Is there a complete gap above band 4 of a tetragonal lattice with space group P4₁2₁2?

An atom in the infinite continuum has H = −∇² + V with

V = 0.8 (sin x cos z + sin x sin z + sin y cos z − sin y sin z) + 0.6 [sin(x + y) cos z − sin(x − y) sin z].

The coordinates are the phases bᵢ·r of the cell's reciprocal basis, so ∇² = ∂x² + ∂y² + 0.75∂z², with energies in units of ħ²b₁²/2m. Reciprocal vectors G = (h, j, l) have integer entries, and |G|² = h² + j² + 0.75l². Bound Δ = min E₅(k) − max E₄(k), over the whole Brillouin zone of the primitive cell.

Bounds are rounded outwards (lower ones down, upper ones up), and squared distances are rounded up. Percentages and bounds on Δ come from the printed numbers, unless marked “before rounding” or “by slope”.

Term by term V ≥ −(0.8×4 + 0.6×2) = −4.4, and subdividing the cell proves V ≥ v = −1.92. Treated as separate oscillators (uncertified), the wells give Δ ≈ 1.1.

well at (in units of π) | per primitive cell | V | curvatures κ | quanta √(2κ) | lowest level
(0.35, 0.35, 1) | 4 | −1.91 | 0.609, 1.54, 1.68 | 1.10, 1.75, 1.83 | 0.43

Symmetry and time reversal leave 1/16 of the zone, a polyhedron with corners Γ = (0, 0, 0), Z = (0, 0, 1/2), X = (1/2, 0, 0), R = (1/2, 0, 1/2), M = (1/2, 1/2, 0) and A = (1/2, 1/2, 1/2), where |k|² ≤ 11/16. Plane waves up to a cutoff give upper bounds. On the rest H(k) ≥ d(G) = (|G| − |k|max)² − 1.92. If every d exceeds 1, subtracting Σ V|G⟩⟨G|V/(d − 1) over them (Schur) gives a lower matrix, whose levels below 1 are lower bounds at every k. Where a coarse search puts the edges, the two matrices give:

G² up to | waves | least d | E₄ at Γ | E₅ at Γ
3 | 29 | (√4 − 0.829)² − 1.92 ≈ −0.5 | ≤ 0.642, no lower bound | ≤ 0.751, no lower bound
5.75 | 81 | (√6.75 − 0.829)² − 1.92 ≈ 1.2 | [0.461, 0.589] | [0.567, 0.689]
9.75 | 147 | (√10 − 0.829)² − 1.92 ≈ 3.5 | [0.5770, 0.5784] | [0.6806, 0.6829]
14.75 | 277 | (√15.75 − 0.829)² − 1.92 ≈ 7.9 | [0.577891, 0.577926] | [0.682115, 0.682153]

With 277 waves, the symmetry points and corners show that Δ ≤ 0.683 − 0.577 = 0.106:

k | levels for V = 0 | lower bands, roughly | E₄ | E₅
Γ | 0, 3/4 (×2), 1 (×4) | −0.38, 0.10, 0.10 | [0.577, 0.578] | [0.682, 0.683]
Z | 3/16 (×2), 19/16 (×8) | −0.25, −0.25, 0.46 | [0.462, 0.463] | [0.793, 0.794]
X | 1/4 (×2), 1 (×4) | −0.19, −0.19, 0.30 | [0.300, 0.301] | [0.816, 0.817]
R | 7/16 (×4), 23/16 (×8) | −0.16, −0.16, 0.20 | [0.195, 0.196] | [0.930, 0.931]
M | 1/2 (×4), 5/4 (×8) | 0.003, 0.003, 0.01 | [0.005, 0.006] | [0.948, 0.949]
A | 11/16 (×8) | 0.02, 0.02, 0.02 | [0.020, 0.021] | [0.782, 0.783]

In between, use that H(k) − |k|² is affine in k. Cut the domain into eight cells and freeze the four lowest states of each centre. Their top Ritz value is at least E₄ and convex in k, so the corners prove E₄ ≤ 0.847:

corners (worst 6 cells) | top Ritz value there
Γ, Z, R, (1/4, 1/4, 1/4) | 0.847, 0.620, 0.414, 0.438
Γ, X, (1/4, 1/4, 0), (1/4, 1/4, 1/4) | 0.778, 0.461, 0.432, 0.432
Γ, X, (1/4, 0, 1/4), (1/4, 1/4, 1/4) | 0.773, 0.441, 0.476, 0.455
(1/4, 1/4, 1/4), Z, R, A | 0.404, 0.671, 0.326, 0.202
(1/4, 1/4, 1/4), X, M, A | 0.400, 0.512, 0.127, 0.184
(1/4, 1/4, 0), X, M, (1/4, 1/4, 1/4) | 0.410, 0.477, 0.136, 0.418

For E₅, cut the domain afresh, and in each cell add to the lower matrix a large multiple of the projector on the centre's four lowest states. That has rank four, so the least eigenvalue μ is still at most E₅. For any point c, μ − |k − c|² is concave in k, so its least value at the corners bounds the whole cell. With rounded entries this gives E₅ ≥ 0.536:

corners (worst 6 cells) | μ there | c | squared distance to c | least difference
Γ, X, R, (1/4, 1/4, 1/4) | 0.548, 0.737, 0.846, 0.660 | (0.08, 0, 0.08) | 0.012, 0.182, 0.309, 0.114 | 0.536
(1/4, 1/4, 1/4), X, R, A | 0.665, 0.710, 0.853, 0.615 | (0.5, 0.3, 0.3) | 0.067, 0.158, 0.120, 0.070 | 0.545
Γ, Z, R, (1/4, 1/4, 1/4) | 0.587, 0.723, 0.820, 0.659 | (0.12, 0, 0.12) | 0.026, 0.123, 0.253, 0.093 | 0.561
(1/4, 1/4, 1/4), X, M, A | 0.661, 0.710, 0.881, 0.645 | (0.5, 0.29, 0.29) | 0.066, 0.148, 0.108, 0.078 | 0.562
Γ, X, (1/4, 1/4, 0), (1/4, 1/4, 1/4) | 0.594, 0.740, 0.710, 0.694 | (0.1, 0.02, 0.02) | 0.011, 0.161, 0.076, 0.116 | 0.578
(1/4, 1/4, 1/4), Z, R, (1/4, 1/4, 1/2) | 0.654, 0.707, 0.867, 0.710 | (0.16, 0.16, 0.34) | 0.023, 0.071, 0.161, 0.036 | 0.631

Conversely, E₄ ≥ 0.577891 at Γ and E₅ ≤ 0.68211 at (1/32, 1/32, 0), found by the bisection below, so Δ ≤ 0.104219. The slack is the distance to that, as a share of its size. Now bisect the worst cell repeatedly, each half keeping its parent's bound if that is better. Here the corner values and distances aren't rounded. For comparison, the last column uses only that √(E + 1.92) has slope at most 1 in k, with at least as many cells.

cells | max E₄ ≤ | min E₅ ≥ | Δ ≥ | slack | time | Δ ≥, by slope
3 + 3 | 0.973 | 0.352 | −0.621 | 696% | 0.4 s | −2.522
8 + 8 | 0.847 | 0.537 | −0.310 | 397% | 1.5 s | −1.914
40 + 40 | 0.604 | 0.646 | 0.042 | 60% | 8.2 s | −0.971
200 + 200 | 0.5780 | 0.6808 | 0.1028 | 1.4% | 44 s | −0.423
200 + 800 | 0.57796 | 0.68199 | 0.10403 | 0.18% | 160 s | −0.171

So 0.10403 ≤ Δ ≤ 0.104219, and the gap is complete. Before rounding, the cutoff's uncertainty in the two levels behind the upper bound makes up 44% of this interval. Discarding the cells whose bounds rule them out puts the maximum within 0.072 of Γ, up to symmetry. The oscillator estimate is about 11 times the gap.

The same proof at other depths gives:

V scaled by | max E₄ | min E₅ | Δ
0.25 | [1.095, 1.097] | [0.728, 0.731] | [−0.369, −0.364]
0.5 | [0.951, 0.952] | [0.756, 0.761] | [−0.196, −0.190]
0.75 | [0.777, 0.778] | [0.752, 0.754] | [−0.026, −0.023]
1 | [0.577891, 0.57796] | [0.68199, 0.68211] | [0.10403, 0.104219]

The gap opens between 0.75 and 1 times this depth.